Choosing operators to bound the splitting between two spin states: 4 electrons in 5 orbitals of borirene with its B–C3 bond stretched to 2.30 Å

Borirene (C₂H₃B, SMILES B1C=C1, with its heavy atoms numbered from the left), with its B–C3 bond stretched from 1.48 to 2.30 Å. It lies in the xy plane. Bond lengths in Å: B–C2 1.45; C2–C3 1.42. We keep 4 electrons in 5 atom-centred combinations of RHF/def2-SVP orbitals, and freeze the other 16. They are 1 = sp(C3), 2 = pz(B), 3 = pz(C2), 4 = pz(C3), 5 = p(B).

Let a_p and b_p remove an up and a down electron from orbital p, and E_pq = a_p†a_q + b_p†b_q. Then H = Σ h_pq E_pq + ½ Σ (pq|rs) (E_pq E_rs − δ_qr E_ps) is defined by these rounded integrals, with h_pq = h_qp and (pq|rs) = (qp|rs) = (rs|pq). Any others are set to zero. That can drop small repulsion integrals, apart from their mean field, which we add to h. With that and the rounding, this H is only a model of the active space. Energies are in millihartree.
h11 = −1559, h22 = −948, h33 = −1249, h44 = −1445, h55 = −970, h15 = 46, h23 = −122, h24 = −3, h34 = −110
(11|11) = 619, (11|22) = 214, (11|33) = 283, (11|44) = 533, (11|55) = 239, (22|22) = 491, (22|33) = 301, (22|44) = 210, (22|55) = 438, (33|33) = 618, (33|44) = 319, (33|55) = 297, (44|44) = 619, (44|55) = 229, (55|55) = 486
(13|13) = 2, (14|14) = 62, (15|15) = 3, (23|23) = 6, (25|25) = 25, (34|34) = 5
(11|24) = −2, (11|34) = −13, (22|15) = 15, (22|23) = −5, (22|24) = −4, (33|15) = 2, (33|23) = −11, (33|24) = 3, (33|34) = −11, (44|15) = 2, (44|24) = −4, (44|34) = −10, (55|15) = 16, (55|23) = −6, (55|24) = −2
(13|14) = −5, (14|25) = −3

Let E₁ be the lowest energy of this finite-basis H for 4 electrons with total spin 0 (sector 1), and E₂ that for 4 electrons with total spin 1 (sector 2), in the same orbitals. To bound E₂ − E₁ we need both energies from both sides. ⟨H⟩ is linear in the moments γ_pq = ⟨E_pq⟩ and Γ(pq|rs) = ⟨E_pq E_rs⟩ − δ_qr γ_ps, the spin-free one- and two-electron reduced density matrices (RDMs). As H is real, we can take the state to be real, with γ_pq = γ_qp and Γ(pq|rs) = Γ(rs|pq) = Γ(qp|sr). Minimizing ⟨H⟩ over all values of the moments that meet a chosen set of necessary conditions is a semidefinite program, and gives a lower bound (the variational 2-RDM method, or bootstrap).

Our operators are the excitations E_pq, the triplet excitations M_pq = √6 b_p†a_q, the singlet pairs S_pq = b_q a_p + b_p a_q, the triplet pairs T_pq = √6 a_q a_p, the hole pairs S† and T†, and c_p = √2 a_p and c†. The square roots only clear fractions. Averaging a state over all directions of its spin leaves γ and Γ unchanged, so we always do so, for trial states too. Then γ and Γ determine the averages of our operators' products. Normal ordering gives
⟨E_pq†E_rs⟩ = δ_pr γ_qs + Γ(qp|rs)
⟨M_pq†M_rs⟩ = 3δ_pr γ_qs − Γ(qp|rs) − 2Γ(qs|rp)
⟨S_pq†S_rs⟩ = Γ(pr|qs) + Γ(ps|qr)
⟨T_pq†T_rs⟩ = Γ(pr|qs) − Γ(ps|qr)
For holes, add 2δ_pq w_rs + 2δ_rs w_pq − δ_ps w_rq − δ_rq w_ps to each Γ(pq|rs), where w = δ − γ.

The N-representability conditions that we impose are:
- Sum rules, two for the number of electrons and one for the total spin: in sector 1, Σ γ_pp = 4, Σ_r Γ(pq|rr) = 3γ_pq and Σ_r Γ(pr|rq) = 0, and in sector 2, Σ γ_pp = 4, Σ_r Γ(pq|rr) = 3γ_pq and Σ Γ(pq|qp) = −4.
- Box bounds: 0 ≤ γ_pp ≤ 2, 0 ≤ Γ(pp|qq) ≤ 4, and any other γ is within ±1 and Γ within ±2.
- ⟨A†A⟩ ≥ 0 for each single operator A above.
- The square O†O has ⟨O†O⟩ ≥ 0 for every real combination O of the operators in a chosen basis, so that their moment matrix ⟨A†B⟩ is positive semidefinite. It has a block for each type of operator, and the constant 1 counts as type E. Complete blocks give the P (S, T), Q (S†, T†) and G (E, M) conditions.

This H is small enough to diagonalize, so we do that first. To make a trial state for each sector, we take the main kets of its exact lowest state, and optimize and round their amplitudes. Each trial state, which we don't normalize, gives an upper bound. In its kets, pq creates the singlet pair a_p†b_q† + a_q†b_p†, pp creates a_p†b_p†, and a lone p creates a_p†.
ψ₁ = 50|11 33⟩ + 45|11 23⟩ + 33|11 34⟩ + 25|11 24⟩ + 19|11 22⟩ − 17|15 34⟩ − 13|15 33⟩ + 11|11 44⟩ − 9|15 24⟩ − 8|15 23⟩ − 8|15 44⟩ − 7|23 44⟩ − 6|33 44⟩ − 3|15 22⟩ − 3|22 44⟩ + 3|34 55⟩ − 2|14 35⟩ + 2|44 55⟩ − |14 25⟩ + |24 55⟩
Its energy is U₁ ≈ −3707.244, and its correlation energy, counted from the determinant of its most occupied natural orbitals, is 34. The orbitals hold 1.81, 0.53, 1.05, 0.44 and 0.17 electrons.

ψ₂ = 50|33 1 4⟩ + 48|23 1 4⟩ − 37|44 1 2⟩ − 34|34 1 2⟩ + 33|22 1 4⟩ − 25|33 1 2⟩ − 25|44 1 3⟩ + 10|22 1 3⟩ + 9|23 4 5⟩ + 7|33 4 5⟩ + 6|14 2 3⟩ − 6|44 2 5⟩ − 5|44 3 5⟩ + 3|22 4 5⟩ + 3|24 3 5⟩
Its energy is U₂ ≈ −3636.744, and its correlation energy, counted from the determinant of its most occupied natural orbitals, is 34. The orbitals hold 0.99, 0.88, 1.04, 1.08 and 0.01 electrons. We also solve each sector with complete blocks beforehand, and use those bounds and the exact energies to decide when to stop.

Each sector's gap is its U minus its lower bound, a gain is a rise of that bound, and the window on E₂ − E₁ is the sum of the two gaps. We use one basis for both sectors. We start from 21 operators, and add 34 by a quick search in sector 1 that, after each solve, takes the candidate with the highest estimated gain per operator. That gives this basis:
Complete blocks: c
Block E: 1, E12, E14, E15, E22, E23, E25, E32, E33, E41, E45, E51, E55
Block M: M13, M14, M22, M23, M31, M32, M33, M34, M41, M43, M55
Block S: all but S12, S24, S25, S35 and S45
Block S†: S11†, S15†, S22†, S23†, S33†, S34†, S44†, S55†
Block T: T13, T14, T23, T34
Block T†: T23†, T34†
Block c†: c2†, c3†
The bounds are then −3747.0 and −3743.6.

At each step we look for single operators or groups of up to three that would rule out either sector's minimizer, and shortlist them by cheap estimates that use the trial states. We try each candidate by solving both sectors again, and keep the one that narrows the window most per operator. Those that we show or work through are picked afterwards: the winner, the best for each sector alone, and a sample that favours the better ones. We give each with the lowest eigenvalue that its block would have at each sector's minimizer. It can gain only where that is negative. Choices are made before rounding, and ties or very near ties are broken arbitrarily. Gains, losses and computed bounds follow from the rounded gaps, so a very small gain or loss shows as zero. Moments, matrix entries, weights and other diagnostics are each rounded from unrounded values, so they can disagree in the last digits, or show as zero when small. Numbers are computed in floating point unless they are called proved. Proved bounds are rounded outwards, and their differences come from the printed numbers. By the minimizer we mean the optimal moments, taken near their analytic centre if they aren't unique.

The dual solution is a certificate: it writes ⟨H⟩ as the bound plus nonnegative terms, such as weighted squares. A term's slack is its value in ψ, so the slacks add up to the gap and show where the bound, or ψ, falls short. In a tight certificate, an operator's square can therefore have a large weight only if the operator nearly annihilates ψ. A certificate's split into squares isn't unique, so squares that we quote in different places can come from different splits.

Step 1. The gaps are 39.8 and 106.9. We try 29 candidates, and show 9.
Sector 1. Terms with most slack, taking at most one from each block: the square of E55 + 0.86 E22 + 0.45 E33 − 1.08 + … with weight 253 has 17; the square of M33 + 0.91 M43 + 0.75 M23 − 0.2 M34 + … with weight 13 has 3.6.
Sector 1. The off-diagonal moments that lower the minimizer's energy most, relative to ψ₁, are γ34 = 0.68 (0.62 in ψ₁; coefficient −220 in ⟨H⟩, counting every term with this moment), Γ(14|41) = −0.47 (−0.37 in ψ₁; coefficient 62 in ⟨H⟩) and γ15 = −0.53 (−0.49 in ψ₁; coefficient 92 in ⟨H⟩).
The minimizer in sector 2 has Γ(22|24) = 2 (0.06 in ψ₂; coefficient −8 in ⟨H⟩), γ22 = 0.57, γ24 = 0.35, γ44 = 0.73, Γ(22|22) = 0.07, Γ(22|44) = 0.57 and Γ(24|42) = −0.57. For O = M22 + M24,
⟨O†O⟩ = [3γ22 − 3Γ(22|22)] + [3γ44 − 2Γ(22|44) − Γ(24|42)] + 2[3γ24 − 3Γ(22|24)] = 1.50 + 1.62 − 9.90 = −6.78, against 4.1 in ψ₂.
add | eigenvalue in sector 1 | in sector 2 | gain in sector 1 | in sector 2
E11, E24, E42 | −0.50 | −4.3 | 14.0 | 32.8
M11, M24, M42 | −1.2 | −8.1 | 2.7 | 20.3
M21 | −0.013 | −0.32 | 0.0 | 0.0
M24 | −0.58 | −4.6 | 0.0 | 7.3
M52 | −0.57 | −0.14 | 0.0 | 0.0
S12 | −0.31 | −2.0 | 0.0 | 5.8
S24 | −0.40 | −5.6 | 1.1 | 18.9
S14†, S45† | −0.071 | −0.34 | 1.0 | 8.1
T24 | −0.80 | −0.32 | 0.0 | 0.0
We keep S24, which takes a singlet pair from pz(B) and pz(C3). To see why S24 and S33 go together, note that S24|44 1 2⟩ = −0.5 S33|33 1 4⟩. These kets have amplitudes −37 and 50 in ψ₂, so they cancel in S24 − 0.37 S33. Its square averages to 0.038 in ψ₂, against 0.18 for S24 alone. The new certificate in sector 2 has S24 in the square of S24 − 0.41 S33 − 0.04 S22 − 0.04 S44 + …, with weight 27, and its cross terms with S24 supply −4.0 of the coefficient −8 of Γ(24|44) in ⟨H⟩.

Step 2. The gaps are 38.7 and 88.0. We try 25 candidates, and show 9.
The minimizer in sector 2 has Γ(11|33) = 1.61 (1.03 in ψ₂) and Γ(11|15) = −0.35 (0.00 in ψ₂; coefficient 0 in ⟨H⟩). For A = E33, B = E11, C = E15 and D = E32,
⟨A†A⟩ = γ33 + Γ(33|33) = 1.34
⟨A†B⟩ = Γ(11|33) = 1.61, ⟨B†B⟩ = γ11 + Γ(11|11) = 1.98
⟨A†C⟩ = Γ(15|33) = −0.42, ⟨B†C⟩ = γ15 + Γ(11|15) = −0.75, ⟨C†C⟩ = γ55 + Γ(15|51) = 0.41
⟨A†D⟩ = γ23 + Γ(23|33) = 0.98, ⟨B†D⟩ = Γ(11|23) = 0.79, ⟨C†D⟩ = Γ(15|23) = −0.42, ⟨D†D⟩ = γ22 + Γ(23|32) = 0.98
So O = A − 0.8B − 0.7C − 0.6D has ⟨O†O⟩ = −0.44, against 0.15 in ψ₂.
add | eigenvalue 1 | eigenvalue 2 | gain 1 | gain 2
E11 | −0.20 | −0.25 | 1.7 | 11.4
E24 | −0.36 | −0.27 | 0.0 | 0.7
E24, E34, E44 | −0.76 | −0.46 | 3.5 | 12.3
E35 | −0.041 | −0.33 | 0.0 | 1.3
E43 | −0.070 | −0.063 | 2.4 | 5.2
S12 | −0.14 | −0.59 | 0.0 | 0.0
S13†, S14† | −0.018 | −0.25 | 0.1 | 9.9
S24† | −0.23 | −0.20 | 0.1 | 2.1
T24 | −0.83 | −0.44 | 0.0 | 0.0
We keep E11, which counts the electrons in sp(C3). The sum E11 + E55 counts the electrons in sp(C3) and p(B) together, and that number fluctuates much less than its parts: its variance is 0 in ψ₂, against 0.015 for E11 alone. The new certificate in sector 2 has E11 in the square of E11 + 0.9 E22 + 0.72 E15 + 0.71 E55 − 1.79 + …, with weight 24, and its cross terms with E11 supply 35 of the coefficient 92 of γ15 in ⟨H⟩.

Step 3. The gaps are 37.0 and 76.6. We try 28 candidates, and show 8.
Sector 1. Slack in each block or other part of the certificate, leaving out any that rounds to zero: single operators 0.8, E 20.1, M 7.2, S 4.1, S† 3.4, T 1.4.
The minimizer in sector 2 has Γ(13|41) = −0.86 (−0.20 in ψ₂; coefficient −10 in ⟨H⟩) and γ11 = 1.34 (0.99 in ψ₂). For A = S14† and B = S13†,
⟨A†A⟩ = 2 − γ11 − γ44 + Γ(11|44) + Γ(14|41) = 0
⟨A†B⟩ = −γ34 + Γ(11|34) + Γ(13|41) = −0.40, ⟨B†B⟩ = 2 − γ11 − γ33 + Γ(11|33) + Γ(13|31) = 0.08
So O = A + 0.9B has ⟨O†O⟩ = −0.66, against 0.22 in ψ₂.
add | eigenvalue 1 | eigenvalue 2 | gain 1 | gain 2
E13 | −0.011 | −0.67 | 0.0 | 3.0
E43 | −0.13 | −0.20 | 2.4 | 4.5
E54 | −0.14 | −0.17 | 0.5 | 1.1
M44 | −0.080 | −0.028 | 0.5 | 0.1
M53 | −0.37 | 0 | 0.0 | 0.0
S13†, S14† | −0.050 | −0.36 | 0.8 | 16.7
S14†, S45† | −0.27 | −0.34 | 2.1 | 6.0
T24 | −0.040 | −0.10 | 0.1 | 0.0
We keep S13† and S14†.

Step 4. The gaps are 36.2 and 59.9. We try 31 candidates, and show 7.
The minimizer in sector 2 has Γ(35|54) = 0.16 (0.00 in ψ₂; coefficient 0 in ⟨H⟩), Γ(35|53) = −0.18 (−0.01 in ψ₂; coefficient 0 in ⟨H⟩), Γ(45|54) = −0.17 (−0.01 in ψ₂; coefficient 0 in ⟨H⟩) and γ55 = 0.18. For O = E35 − E45,
⟨O†O⟩ = [γ55 + Γ(35|53)] + [γ55 + Γ(45|54)] − 2Γ(35|54) = 0.00 + 0.01 − 0.32 = −0.31, against 0.010 in ψ₂.
add | eigenvalue 1 | eigenvalue 2 | gain 1 | gain 2
E13 | −0.030 | −0.62 | 0.0 | 0.0
E24, E34, E42 | −0.62 | −0.68 | 13.7 | 12.7
E24, E34, E43 | −0.56 | −0.66 | 18.4 | 32.4
E34 | −0.40 | −0.29 | 2.7 | 0.4
E34, E43 | −0.47 | −0.52 | 18.4 | 25.7
E35 | −0.025 | −0.17 | 0.0 | 0.1
M24 | −0.13 | −0.26 | 0.0 | 0.4
We keep E34 and E43. The new certificate in sector 2 has E34 in the square of E22 + 0.83 E55 − 0.24 E34 − 2.1 + …, with weight 251.

Step 5. The gaps are 17.78 and 34.2. We try 25 candidates, and show 9.
Sector 1. Terms with most slack: the square of E22 + 0.9 E55 + 0.56 E33 − 1.65 + … with weight 303 has 5.2; the square of S33† + 0.59 S23† + 0.49 S34† + 0.44 S11† + … with weight 35 has 1.6.
Sector 2. Slack by part: single operators 0.6, E 13.5, M 4.9, S 5.0, S† 5.9, T 4.3.
Sector 2. Terms with most slack: the square of E12 − 0.09 E25 + 0.06 E41 − 0.03 E45 + … with weight 38 has 8; the square of M33 − 0.85 M32 + 0.58 M23 + 0.52 M43 + … with weight 12 has 5.
The minimizer in sector 2 has Γ(24|33) = 0.27 (−0.13 in ψ₂; coefficient 6 in ⟨H⟩) and Γ(23|34) = 0.16 (0.33 in ψ₂; coefficient 0 in ⟨H⟩). For A = T23, B = T34 and C = T24,
⟨A†A⟩ = Γ(22|33) − Γ(23|32) = 0.01
⟨A†B⟩ = Γ(23|34) − Γ(24|33) = −0.11, ⟨B†B⟩ = Γ(33|44) − Γ(34|43) = 0.76
⟨A†C⟩ = Γ(22|34) − Γ(23|42) = 0.33, ⟨B†C⟩ = Γ(23|44) − Γ(24|43) = 1.06, ⟨C†C⟩ = Γ(22|44) − Γ(24|42) = 1.02
So O = A + B − 0.9C has ⟨O†O⟩ = −1.1, against 0.28 in ψ₂.
add | eigenvalue 1 | eigenvalue 2 | gain 1 | gain 2
E35 | −0.080 | −0.26 | 0.00 | 1.1
E52 | −0.30 | −0.039 | 1.89 | 0.4
E54 | −0.27 | −0.11 | 1.54 | 1.1
S12 | −0.19 | −0.56 | 0.00 | 0.0
S12, S45 | −0.80 | −0.85 | 0.00 | 0.2
S12†, S35† | −0.48 | −0.25 | 0.00 | 0.0
S24† | −0.088 | −0.43 | 0.40 | 7.8
S45† | −0.30 | −0.13 | 1.62 | 1.3
T24 | −0.063 | −0.40 | 0.05 | 1.6
We keep S24†, which puts a singlet pair into pz(B) and pz(C3). The new certificate in sector 2 has S24† in the square of S44† + 0.88 S34† + 0.79 S24† + 0.34 S11† + …, with weight 11.

Step 6. The gaps are 17.38 and 26.43. We try 27 candidates, and show 10.
The minimizer in sector 1 has Γ(14|45) = 0.58 (0.12 in ψ₁; coefficient 0 in ⟨H⟩). For A = S14† and B = S45†,
⟨A†A⟩ = 2 − γ11 − γ44 + Γ(11|44) + Γ(14|41) = 0.05
⟨A†B⟩ = −γ15 + Γ(14|45) + Γ(15|44) = 0.80, ⟨B†B⟩ = 2 − γ44 − γ55 + Γ(44|55) + Γ(45|54) = 1.40
So O = A − 0.5B has ⟨O†O⟩ = −0.40, against 0.12 in ψ₁.
add | eigenvalue 1 | eigenvalue 2 | gain 1 | gain 2
E35 | −0.075 | −0.14 | 0.00 | 0.97
E52 | −0.30 | −0.00033 | 1.96 | 0.01
M15 | −1.0 | −0.38 | 1.49 | 0.00
S12, S25, S45 | −1.0 | −0.76 | 0.61 | 0.10
S12, S45 | −0.86 | −0.74 | 0.02 | 0.10
S35 | −0.24 | −0.18 | 0.00 | 0.00
S45 | −0.49 | −0.25 | 0.02 | 0.10
S12†, S45† | −0.78 | −0.22 | 1.88 | 0.10
S45† | −0.39 | −0.054 | 1.88 | 0.10
T24 | −0.060 | −0.070 | 0.06 | 0.04
We keep S45†, which puts a singlet pair into pz(C3) and p(B). Note that S14†|15 23⟩ = −S45†|11 23⟩. These kets have amplitudes −8 and 45 in ψ₁, so they cancel in S14† − 0.18 S45†. Its square averages to 0.013 in ψ₁, against 0.084 for S14† alone. The new certificate in sector 1 has S45† in the square of S14† − 0.21 S45†, with weight 27.

Step 7. The gaps are 15.50 and 26.33. We try 24 candidates, and show 8.
Sector 1. Off the diagonal, the energy is lowered most by γ15 = −0.55 (−0.49 in ψ₁; coefficient 92 in ⟨H⟩), Γ(14|41) = −0.43 (−0.37 in ψ₁; coefficient 62 in ⟨H⟩), γ34 = 0.638 (0.623 in ψ₁; coefficient −220 in ⟨H⟩) and Γ(14|14) = −0.19 (−0.16 in ψ₁; coefficient 62 in ⟨H⟩).
Sector 2. Off the diagonal, the energy is lowered most by γ15 = −0.31 (−0.12 in ψ₂; coefficient 92 in ⟨H⟩), Γ(14|14) = −0.04 (0.00 in ψ₂; coefficient 62 in ⟨H⟩), Γ(15|22) = −0.19 (−0.09 in ψ₂; coefficient 30 in ⟨H⟩) and Γ(11|34) = 0.60 (0.51 in ψ₂; coefficient −26 in ⟨H⟩).
The minimizer in sector 2 has Γ(14|35) = −0.22 (0.02 in ψ₂; coefficient 0 in ⟨H⟩), Γ(15|34) = −0.29 (−0.08 in ψ₂; coefficient 0 in ⟨H⟩), Γ(13|31) = −0.73 (−0.36 in ψ₂; coefficient 2 in ⟨H⟩), Γ(11|33) = 1.18, Γ(44|55) = 0.14 and Γ(45|54) = −0.14. For O = S45 + 0.6 S13,
⟨O†O⟩ = [Γ(44|55) + Γ(45|54)] + 0.36[Γ(11|33) + Γ(13|31)] + 1.2[Γ(14|35) + Γ(15|34)] = 0.00 + 0.16 − 0.61 = −0.45, against 0.18 in ψ₂.
add | eigenvalue 1 | eigenvalue 2 | gain 1 | gain 2
E35 | −0.071 | −0.14 | 0.45 | 1.33
E42 | −0.41 | −0.10 | 0.00 | 0.11
M15 | −0.64 | −0.66 | 1.35 | 0.52
M42 | −0.063 | −0.012 | 0.09 | 0.16
M44 | −0.082 | −0.011 | 0.93 | 0.07
S45 | −0.078 | −0.39 | 0.61 | 2.37
T25, T35, T45 | −0.40 | −0.16 | 0.48 | 0.12
T25, T45 | −0.39 | −0.070 | 0.01 | 0.00
We keep S45, which takes a singlet pair from pz(C3) and p(B). Since S45 takes an electron from the nearly empty p(B), it nearly annihilates ψ₂, and its square averages to only 0.0043 there. The new certificate in sector 2 has S45 in the square of S45 + 0.7 S13 − 0.64 S14, with weight 5.2.

Step 8. The gaps are 14.89 and 23.96. We try 27 candidates, and show 8.
Sector 2. Terms with most slack: the square of E12 + 0.1 E45 + … with weight 41 has 8; the square of S14† + 0.59 S13† − 0.12 S45† with weight 50 has 2.9.
The minimizer in sector 2 has Γ(25|53) = −0.14 (−0.01 in ψ₂; coefficient 0 in ⟨H⟩), Γ(14|25) = 0.16 (−0.02 in ψ₂; coefficient −6 in ⟨H⟩), Γ(14|35) = 0.16 (0.02 in ψ₂; coefficient 0 in ⟨H⟩), γ11 = 1.13, γ55 = 0.10, Γ(14|41) = −0.76, Γ(25|52) = −0.03 and Γ(35|53) = −0.10. For O = E35 + 0.8 E25 − 0.5 E41,
⟨O†O⟩ = [γ55 + Γ(35|53)] + 0.64[γ55 + Γ(25|52)] + 0.25[γ11 + Γ(14|41)] + 1.6Γ(25|53) − Γ(14|35) − 0.8Γ(14|25) = 0.00 + 0.04 + 0.09 − 0.22 − 0.16 − 0.13 = −0.38, against 0.013 in ψ₂.
add | eigenvalue 1 | eigenvalue 2 | gain 1 | gain 2
E13 | −0.030 | −0.63 | 0.02 | 0.00
E35 | −0.12 | −0.21 | 1.03 | 2.28
M15 | −0.53 | −0.15 | 0.82 | 0.00
M25, M45 | −0.70 | −0.071 | 0.00 | 0.00
S12† | −0.34 | −0.11 | 0.00 | 0.00
T12, T25, T45 | −0.50 | −0.10 | 0.32 | 0.00
T25, T35, T45 | −0.42 | −0.23 | 0.76 | 0.30
T45 | −0.068 | 0.046 | 0.32 | 0.00
We keep E35, which moves an electron from p(B) to pz(C2). Note that E35|23 4 5⟩ = −E41|33 1 2⟩. These kets have amplitudes 9 and −25 in ψ₂, so they cancel in E35 − 0.36 E41. Its square averages to 0.00025 in ψ₂, against 0.0077 for E35 alone. The new certificate in sector 2 has E35 in the square of E35 + 0.51 E25 + 0.21 E45 − 0.17 E41, with weight 24.

Step 9. The gaps are 13.86 and 21.68. We try 24 candidates, and show 9.
The minimizer in sector 2 has Γ(24|43) = −0.21 (−0.44 in ψ₂; coefficient 0 in ⟨H⟩) and Γ(23|44) = 0.60 (0.78 in ψ₂; coefficient 0 in ⟨H⟩). For A = T34† and B = T24†,
⟨A†A⟩ = 6 − 3γ33 − 3γ44 + Γ(33|44) − Γ(34|43) = 0.88
⟨A†B⟩ = −3γ23 + Γ(23|44) − Γ(24|43) = −1.43, ⟨B†B⟩ = 6 − 3γ22 − 3γ44 + Γ(22|44) − Γ(24|42) = 2.05
So O = A + 0.7B has ⟨O†O⟩ = −0.12, against 0.16 in ψ₂.
add | eigenvalue 1 | eigenvalue 2 | gain 1 | gain 2
E24 | −0.38 | −0.090 | 0.23 | 0.00
E53 | −0.031 | −0.00080 | 0.14 | 0.02
M11 | −0.030 | −0.70 | 0.25 | 0.67
M15 | −0.47 | −0.37 | 0.28 | 0.00
M42 | −0.071 | −0.051 | 0.01 | 0.15
S35 | −0.084 | −0.15 | 0.00 | 0.00
T12, T25, T45 | −0.51 | −0.082 | 0.00 | 0.00
T15 | −0.033 | −0.0077 | 0.05 | 0.04
T24† | 0.081 | −0.077 | 0.00 | 0.04
We keep M11, which flips the spin in sp(C3).

Step 10. The gaps are 13.61 and 21.01. We try 25 candidates, and show 9.
Sector 1. Slack by part: single operators 0.6, E 6.7, M 1.6, S 2.5, S† 2.0, T 0.2.
The minimizer in sector 2 has Γ(12|31) = −0.62 (−0.41 in ψ₂; coefficient 0 in ⟨H⟩), Γ(13|31) = −0.68 (−0.36 in ψ₂; coefficient 2 in ⟨H⟩), Γ(12|41) = −0.13 (0.14 in ψ₂; coefficient 0 in ⟨H⟩), γ11 = 1.15, Γ(12|21) = −0.79, Γ(13|41) = −0.27 and Γ(14|41) = −0.79. For O = E21 + E31 + 0.6 E41,
⟨O†O⟩ = [γ11 + Γ(12|21)] + [γ11 + Γ(13|31)] + 0.36[γ11 + Γ(14|41)] + 2Γ(12|31) + 1.2Γ(12|41) + 1.2Γ(13|41) = 0.36 + 0.47 + 0.13 − 1.24 − 0.16 − 0.32 = −0.76, against 0.046 in ψ₂.
add | eigenvalue 1 | eigenvalue 2 | gain 1 | gain 2
E21, E31 | −0.21 | −0.42 | 0.10 | 3.43
E24 | −0.38 | −0.021 | 0.53 | 0.03
E42 | −0.37 | −0.14 | 0.05 | 0.40
M15 | −0.52 | −0.41 | 0.23 | 0.00
M42 | −0.078 | −0.14 | 0.30 | 0.50
S25 | −0.37 | −0.11 | 0.00 | 0.00
S35 | −0.11 | −0.16 | 0.00 | 0.01
S25†, S35† | −0.051 | −0.019 | 0.00 | 0.00
T24 | −0.010 | −0.066 | 0.02 | 0.05
We keep E21 and E31.

Step 11. The gaps are 13.51 and 17.58. We try 27 candidates, and show 8.
The minimizer in sector 2 has Γ(33|44) = 0.87 (1.00 in ψ₂), Γ(22|44) = 0.73 (0.91 in ψ₂), Γ(24|42) = −0.58 (−0.74 in ψ₂; coefficient 0 in ⟨H⟩), Γ(23|44) = 0.73, Γ(24|43) = −0.41 and Γ(34|43) = 0.03. For O = T34 − 0.8 T24,
⟨O†O⟩ = [Γ(33|44) − Γ(34|43)] + 0.64[Γ(22|44) − Γ(24|42)] − 1.6[Γ(23|44) − Γ(24|43)] = 0.840 + 0.838 − 1.824 = −0.146, against 0.15 in ψ₂.
add | eigenvalue 1 | eigenvalue 2 | gain 1 | gain 2
E13 | −0.011 | −0.25 | 0.08 | 4.21
E24 | −0.37 | −0.055 | 0.58 | 1.13
E54 | −0.028 | −0.0023 | 0.21 | 0.03
S25 | −0.38 | −0.067 | 0.05 | 0.00
S35 | −0.12 | −0.074 | 0.17 | 0.04
S35† | −0.071 | −0.050 | 0.19 | 0.93
T24 | −0.015 | −0.11 | 0.02 | 0.25
T25, T45 | −0.38 | −0.019 | 0.00 | 0.00
We keep E13, which moves an electron from pz(C2) to sp(C3). The new certificate in sector 2 has E13 in the square of E12 − 0.98 E13 + 0.72 E14 − 0.42 E45 + …, with weight 12.

Step 12. The gaps are 13.43 and 13.37. We try 27 candidates, and show 6.
The minimizer in sector 2 has Γ(12|25) = 0.30 (0.07 in ψ₂; coefficient 0 in ⟨H⟩) and Γ(13|25) = −0.10 (0.06 in ψ₂; coefficient 0 in ⟨H⟩). For A = S35, B = S25 and C = S12,
⟨A†A⟩ = Γ(33|55) + Γ(35|53) = 0.01
⟨A†B⟩ = Γ(23|55) + Γ(25|53) = 0.10, ⟨B†B⟩ = Γ(22|55) + Γ(25|52) = 0
⟨A†C⟩ = Γ(13|25) + Γ(15|23) = −0.22, ⟨B†C⟩ = Γ(12|25) + Γ(15|22) = 0.15, ⟨C†C⟩ = Γ(11|22) + Γ(12|21) = 0.20
So O = A − 0.9B + 0.8C has ⟨O†O⟩ = −0.61, against 0.091 in ψ₂.
add | eigenvalue 1 | eigenvalue 2 | gain 1 | gain 2
E42 | −0.37 | −0.069 | 0.07 | 0.28
M24 | −0.13 | −0.010 | 0.15 | 0.00
M45 | −0.010 | 0 | 0.03 | 0.00
S12, S25, S35 | −0.50 | −0.29 | 1.82 | 2.25
S35† | −0.042 | −0.063 | 0.15 | 0.97
T25, T45 | −0.36 | 0.0049 | 0.00 | 0.00
We keep S12, S25 and S35. The new certificate in sector 2 has S12 in the square of S14 − 0.7 S13 − 0.41 S25 + 0.18 S12 + …, with weight 14.

Step 13. The gaps are 11.61 and 11.12. We try 25 candidates, and show 7.
The minimizer in sector 1 has Γ(24|33) = 0.307 (0.274 in ψ₁; coefficient 6 in ⟨H⟩) and Γ(34|43) = 0.32 (0.24 in ψ₁; coefficient 5 in ⟨H⟩). For A = T23, B = T34 and C = T24,
⟨A†A⟩ = Γ(22|33) − Γ(23|32) = 0.0037
⟨A†B⟩ = Γ(23|34) − Γ(24|33) = −0.0089, ⟨B†B⟩ = Γ(33|44) − Γ(34|43) = 0.022
⟨A†C⟩ = Γ(22|34) − Γ(23|42) = −0.011, ⟨B†C⟩ = Γ(23|44) − Γ(24|43) = −0.011, ⟨C†C⟩ = Γ(22|44) − Γ(24|42) = 0.07
So O = A + 0.5B + 0.2C has ⟨O†O⟩ = −0.0035, against 0.018 in ψ₁.
add | eigenvalue 1 | eigenvalue 2 | gain 1 | gain 2
E24 | −0.043 | −0.012 | 0.51 | 0.56
E42 | −0.042 | −0.027 | 0.66 | 0.28
E54 | −0.027 | −0.017 | 0.10 | 0.71
M15 | −0.056 | −0.0090 | 0.10 | 0.02
M42 | −0.018 | −0.038 | 0.23 | 0.47
T15 | −0.033 | 0.056 | 0.18 | 0.00
T24 | −0.0029 | 0.011 | 0.02 | 0.00
We keep E24, which moves an electron from pz(C3) to pz(B). The new certificate in sector 2 has E24 in the square of E33 + 0.79 E22 − 0.09 E24 − 1.99 + …, with weight 128.

Step 14. The gaps are 11.10 and 10.56. We try 23 candidates, and show 10.
The minimizer in sector 2 has Γ(23|55) = 0.045 (0.011 in ψ₂; coefficient −12 in ⟨H⟩) and Γ(25|53) = −0.037 (−0.007 in ψ₂; coefficient 0 in ⟨H⟩). For A = T25, B = T35, C = T12 and D = T13,
⟨A†A⟩ = Γ(22|55) − Γ(25|52) = 0.031
⟨A†B⟩ = Γ(23|55) − Γ(25|53) = 0.081, ⟨B†B⟩ = Γ(33|55) − Γ(35|53) = 0.11
⟨A†C⟩ = Γ(12|25) − Γ(15|22) = 0.25, ⟨B†C⟩ = Γ(13|25) − Γ(15|23) = 0.25, ⟨C†C⟩ = Γ(11|22) − Γ(12|21) = 1.52
⟨A†D⟩ = Γ(12|35) − Γ(15|32) = 0.13, ⟨B†D⟩ = Γ(13|35) − Γ(15|33) = 0.32, ⟨C†D⟩ = Γ(11|23) − Γ(12|31) = 1.19, ⟨D†D⟩ = Γ(11|33) − Γ(13|31) = 1.58
So O = A − 0.6B − 0.2C + 0.2D has ⟨O†O⟩ = −0.063, against 0.014 in ψ₂.
add | eigenvalue 1 | eigenvalue 2 | gain 1 | gain 2
E52, E53 | −0.042 | −0.042 | 0.31 | 0.88
E52, E54 | −0.046 | −0.039 | 0.27 | 1.24
M24 | −0.0010 | −0.012 | 0.03 | 0.12
M42 | −0.022 | −0.027 | 0.28 | 0.34
S25† | −0.00028 | −0.00027 | 0.01 | 0.01
S35† | −0.00028 | −0.0068 | 0.00 | 0.22
T12, T25, T35 | −0.051 | −0.055 | 1.87 | 0.72
T12, T25, T45 | −0.064 | −0.027 | 0.73 | 0.26
T15 | −0.023 | 0.019 | 0.12 | 0.00
T45 | −0.0070 | 0.023 | 0.01 | 0.00
We keep T12, T25 and T35. The operator T12 − 1.1 T14 takes an electron from the combination of orbitals φ2 − 1.1φ4 (where φ_p is orbital p), which holds only 0.06 electrons. So its square averages to only 0.23 in ψ₁, against 1.5 for T12 alone. The new certificate in sector 1 has T12 in the square of T25 − 0.65 T12 + 0.3 T14 + 0.22 T35 + …, with weight 27.

With 21 operators added, the gaps are 9.23 and 9.84. We stop here to keep the program small. Complete blocks would leave 6.52 and 7.69. This is what each of the earlier choices is now worth:
operators | loss in sector 1 if removed | in sector 2
S24 | 1.06 | 7.89
E11 | 0.44 | 11.40
S13†, S14† | 0.40 | 2.58
E34, E43 | 16.01 | 25.2
S24† | 0.29 | 0.17
S45† | 0.40 | 0.31
S45 | 1.51 | 2.22
E35 | 1.12 | 1.91
M11 | 0.20 | 0.00
E21, E31 | 0.71 | 8.18
E13 | 0.08 | 0.33
S12, S25, S35 | 3.05 | 3.10
E24 | 0.99 | 0.69

The sum-of-squares certificate for the conditions that we chose, rounded to rational numbers and verified in exact arithmetic, proves E₁ ≥ −3716.48. These are some of its main squares:
weight | operator | slack
201 | E22 + 0.94 E55 + 0.73 E33 − 1.82 + … | 2.2
70 | S33 − 0.71 S23 − 0.44 S34 + 0.13 S44 + … | 0.5
23 | M32 − 0.67 M33 + 0.42 M34 − 0.18 M22 + … | 0.4
14 | M22 + 0.56 M11 + 0.49 M55 + 0.37 M33 + … | 0.5
The operator S33 − 1.4 S23 takes an electron from the antibonding combination of pz(C2) and pz(B), φ3 − 1.4φ2, which holds only 0.03 electrons. So its square averages to only 0.060 in ψ₁, against 0.91 for S33 alone.

The sum-of-squares certificate for the conditions that we chose, rounded to rational numbers and verified in exact arithmetic, proves E₂ ≥ −3646.58. These are some of its main squares:
weight | operator | slack
300 | E22 + 0.88 E55 + 0.67 E33 − 1.95 + … | 1.2
74 | S33 − 0.6 S23 − 0.33 S34 − 0.13 S24 + … | 0.8
49 | S22 − 0.49 S23 + 0.1 S24 − 0.03 S11 + … | 0.2
27 | S33† + 0.63 S23† + 0.5 S34† + 0.22 S22† + … | 0.5

With the trial states, we have proved −3716.48 ≤ E₁ ≤ −3707.24 and −3646.58 ≤ E₂ ≤ −3636.74, and so 60.66 ≤ E₂ − E₁ ≤ 79.74. In particular, sector 1 is the lower. This holds for this rounded H, and is not a bound for the real molecule. Our earlier diagonalization gave E₂ − E₁ ≈ 70.47.